Cutting a 15-site piece of the square lattice into fragments: lower bounds in the Hubbard model

The sites, with one orbital each, lie on a square grid:

 1   2       3   4
 5   6   7   8   9
10  11  12  13
14  15

The 20 nearest-neighbour bonds are 1–2, 3–4, 5–6–7–8–9, 10–11–12–13, 14–15, 1–5, 2–6, 3–8, 4–9, 5–10, 6–11, 7–12, 8–13, 10–14 and 11–15. The Hamiltonian is H = −t Σ hᵢⱼ + U Σ nᵢ↑nᵢ↓, where hᵢⱼ = Σσ (c†ᵢσ cⱼσ + h.c.) hops along a bond. Here t = 1 and U = 4, so energies are in units of t.

We bound E₀, the lowest energy of this finite lattice model with 15 electrons, using interacting pieces of at most six sites.

Bounds are rounded outwards (lower ones down, upper ones up, after a tiny safety margin that can shift even round values), unless marked “about”. Gaps and percentages come from the printed numbers.

From above, the best determinant found gives −8.488 and a matrix-product state of bond dimension 200 gives E₀ ≤ −9.625, with a hopping energy of −15.6. For a lower bound, put xᵢ = nᵢ − 1 and qᵢ = xᵢ²/2. Since Σxᵢ = 0, the on-site terms equal 4Σqᵢ. If H is cut into pieces, E₀ is at least the sum of their lowest eigenvalues, each taken over all electron numbers N and spins S (Anderson's bound).

Start with the bonds. Each term is shared equally among those of the 20 pieces that contain it. Like pieces share a row.

piece | how many | N, S | energy ≥
−h₁₂ + 2(q₁ + q₂) | 4 | 2, 0 | −1.23607
−h₁₅ + 2q₁ + (4/3)q₅ | 3 | 2, 0 | −1.33334
−h₂₆ + 2q₂ + q₆ | 5 | 2, 0 | −1.38601
−h₅₆ + (4/3)q₅ + q₆ | 5 | 2, 0 | −1.50001
−h₅,₁₀ + (4/3)(q₅ + q₁₀) | 2 | 2, 0 | −1.44152
−h₆,₁₁ + q₆ + q₁₁ | 1 | 2, 0 | −1.56156

So E₀ ≥ −4×1.23607 − 3×1.33334 − 5×1.38601 − 5×1.50001 − 2×1.44152 − 1.56156 = −27.81900. The pieces' ground states disagree: ⟨q₆⟩ is 0.162 in {2, 6} but 0.189 in {6, 11} (the symmetry-averaged trial state has 0.123). Moving a little of a term to the piece where it contributes the higher energy raises the sum.

The next table tunes the shares, then adds a free-electron piece that spans the whole graph (its minimum is −Σ|one-electron levels|), and then lets overlapping pieces trade terms Sᵢ·Sⱼ, xᵢxⱼ and longer hops that cancel in the sum.

pieces | how many | sites in each | equal | tuned | free piece | trades | gap/hopping energy | seconds
bonds | 20 | 2 | −27.82 | −27.73 | −16.99 | −16.99 | 47% | 2.3
stars (a site and its neighbours) | 15 | 3–5 | −15.65 | −13.21 | −13.06 | −12.87 | 21% | 5.9
connected triples | 38 | 3 | −18.66 | −16.99 | −14.60 | −14.58 | 32% | 13
squares | 6 | 4 | −13.70 | −13.00 | −12.87 | −12.83 | 21% | 1.5
connected sets of four | 70 | 4 | −18.13 | −12.32 | −12.32 | −11.79 | 14% | 74
fused squares (joined in pairs where they share a bond) | 5 | 4–6 | −12.72 | −11.35 | −11.35 | −11.27 | 11% | 14

For the fused squares, the three steps remove 44%, 0% and 3% of the equal shares' gap. Without the free piece, the tuned bonds do worse than simply dropping U, which gives about −19.70.

Here is a whole certificate on the fused squares, with the shares from the column “tuned” rounded. One piece is left with no terms. A piece's slack is its mean in the trial state less its bound.

piece | copies | N, S | energy ≥ | slack
−(h₁₂ + h₁₅ + h₂₆ + h₅₆) − 0.5h₅,₁₀ − 0.2h₆,₁₁ + 4(q₁ + q₂) + 4.2q₅ + 2.1q₆ − 0.2q₁₀ − 0.1q₁₁ | 1 | 6, 0 | −2.617 | 0.351
−(h₃₄ + h₃₈ + h₄₉ + h₈₉) + 4(q₃ + q₄ + q₉) + 0.7q₈ | 1 | 4, 0 | −2.407 | 0.332
−0.5h₅,₁₀ − 0.2h₆,₁₁ − (h₁₀,₁₁ + h₁₀,₁₄ + h₁₁,₁₅ + h₁₄,₁₅) − 0.2q₅ − 0.1q₆ + 4.2q₁₀ + 2.1q₁₁ + 4(q₁₄ + q₁₅) | 1 | 6, 0 | −2.617 | 0.327
−(h₆₇ + h₇₈ + h₇,₁₂ + h₈,₁₃ + h₁₁,₁₂ + h₁₂,₁₃) − 0.6h₆,₁₁ + 2(q₆ + q₁₁) + 4(q₇ + q₁₂ + q₁₃) + 3.3q₈ | 1 | 6, 0 | −3.817 | 0.823

So E₀ ≥ −2.617 − 2.407 − 2.617 − 3.817 = −11.458. The slacks add up to 1.833, which is this certificate's gap, and 45% of that lies in the piece on {6, 7, 8, 11, 12, 13}. The best entry in the table of all the cuts gives −11.27 ≤ E₀ ≤ −9.625.